A particle in a polyomino of 14 squares

· A B · · · ·
C D E F G · ·
H I J K L M N

A to N are unit squares. Bound the lowest eigenvalue λ of the continuum −∇² in the lettered region, with ψ = 0 on its walls. How much does λ rise when one square is removed?

Bounds, including those on each rise, are rounded outwards (lower ones down, upper ones up). Gaps and rises come from the printed bounds.

Enlarging the region lowers λ, so the enclosing 7×3 box gives λ ≥ π²(1/49 + 1/9) ≥ 1.298. Rounding it into a disc of the same area 14 also lowers it (Faber–Krahn), so λ ≥ 2.4048²π/14 ≥ 1.297. Along a wall-to-wall chord of length ℓ, the kinetic energy is at least π²/ℓ² per unit probability. Summed over the axis-parallel chords through a point, 1/ℓ² is 1/49 + 1/9 = 58/441 in I and J; 1/25 + 1/9 = 34/225 in D and E; 1/49 + 1/4 = 53/196 in H, K and L; 1/25 + 1/4 = 29/100 in C, F and G; 1/9 + 1/4 = 13/36 in A and B; 1/49 + 1 = 50/49 in M and N. So λ ≥ 58π²/441 ≥ 1.298.

The inscribed 5×2 rectangle CDEFGHIJKL gives λ ≤ 29π²/100 ≤ 2.863. A better trial state mixes the normalized ground states of two rectangles, each extended by zero: u₁ on CDEFGHIJKL (5×2, level 2.863) and u₂ on ABDEIJ (2×3, level 3.565). Where they overlap, (∫uᵢuⱼ, ∫∇uᵢ·∇uⱼ) is (0.597, 0.892) for u₁u₂. These are rounded to the safe side, and ψ = 5u₁ + 3u₂ has ∫ψ² ≥ 51.91 and ∫|∇ψ|² ≤ 130.42, so λ ≤ 2.513.

Hersch's method gives each shared edge its own number p, and adds p∫ψ² over that edge to the energy on one side and −p∫ψ² on the other, which changes nothing in total. Each square then separates into intervals with these Robin coefficients at their ends (∞ at walls), and λ is at least the lowest square's level. The table gives each interval's two coefficients and its ground state, with rounded constants and coordinates measured within the square, and adds up the exact levels, each rounded down.

square | x ends: ground state | y ends: ground state | level ≥
A | (∞, −0.07): sin(1.52x) | (−1.08, ∞): sinh(0.494(1−y)) | 2.325 − 0.244 = 2.081
B | (0.07, ∞): sin(1.61(1−x)) | (−1.17, ∞): sinh(0.726(1−y)) | 2.605 − 0.528 = 2.077
C | (∞, −1.36): sinh(1.08x) | (0.42, ∞): sin(1.80(1−y)) | −1.161 + 3.240 = 2.079
D | (1.36, −0.07): sin(0.906x + 0.59) | (0.42, 1.08): cos(1.12y − 0.36) | 0.820 + 1.262 = 2.082
E | (0.07, 0.94): cos(0.891x − 0.078) | (0.39, 1.17): cos(1.13y − 0.33) | 0.793 + 1.283 = 2.076
F | (−0.94, 0.98): sinh(0.933(1−x) + 1.9) | (0.26, ∞): sin(1.72(1−y)) | −0.871 + 2.961 = 2.090
G | (−0.98, ∞): sin(0.244(1−x)) | (−0.21, ∞): sin(1.42(1−y)) | 0.059 + 2.028 = 2.087
H | (∞, −0.81): sin(0.741x) | (∞, −0.42): sin(1.25y) | 0.548 + 1.551 = 2.099
I | (0.81, −0.08): cos(0.729x − 0.84) | (∞, −0.42): sin(1.25y) | 0.531 + 1.551 = 2.082
J | (0.08, 0.42): cos(0.675x − 0.12) | (∞, −0.39): sin(1.27y) | 0.455 + 1.622 = 2.077
K | (−0.42, 1.06): sin(0.400(1−x) + 0.36) | (∞, −0.26): sin(1.39y) | 0.160 + 1.918 = 2.078
L | (−1.06, 2.79): sinh(0.890(1−x) + 0.33) | (∞, 0.21): sin(1.69y) | −0.793 + 2.870 = 2.077
M | (−2.79, 2.81): sinh(2.79(1−x) + 2.8) | (∞, ∞): sin(πy) | −7.784 + 9.869 = 2.085
N | (−2.81, ∞): sinh(2.79(1−x)) | (∞, ∞): sin(πy) | −7.778 + 9.869 = 2.091

Hence λ ≥ 2.076, set by E. Subdividing tightens this. Each row below uses the optimal p on its grid for the lower bound, and Rayleigh–Ritz with piecewise biquadratic functions for the upper one. Graded parts grow as 1:3:5:… from both ends.

parts per side | numbers p | functions | lower | upper | gap/upper | time
1 | 18 | 37 | 2.080 | 2.233 | 6.9% | 8 ms
2 equal | 92 | 185 | 2.137 | 2.215 | 3.5% | 20 ms
4 equal | 408 | 817 | 2.171 | 2.208 | 1.7% | 40 ms
8 equal | 1712 | 3425 | 2.189 | 2.206 | 0.77% | 0.2 s
8 graded | 1712 | 3425 | 2.1957 | 2.2041 | 0.38% | 0.1 s
16 graded | 7008 | 14017 | 2.2014 | 2.2038 | 0.11% | 0.9 s

The certificate's 2.076 closes 86% of the gap between the chords' 1.298 and the upper bound 2.2038.

Removing a square can only raise λ. The same method encloses the new level, here for seven of the squares, favouring the well-occupied ones, beside the (uncertified) probability that each held before. Rises are measured from [2.2014, 2.2038].

removed | probability | lower | upper | rise
A | 3.8% | 2.670 | 2.675 | 21% to 22%
D | 23% | 3.351 | 3.356 | 52% to 53%
E | 26% | 4.452 | 4.462 | 102% to 103%
H | 2.0% | 2.427 | 2.434 | 10% to 11%
I | 11% | 3.121 | 3.130 | 41% to 43%
J | 13% | 3.604 | 3.620 | 63% to 65%
K | 5.6% | 2.583 | 2.590 | 17% to 18%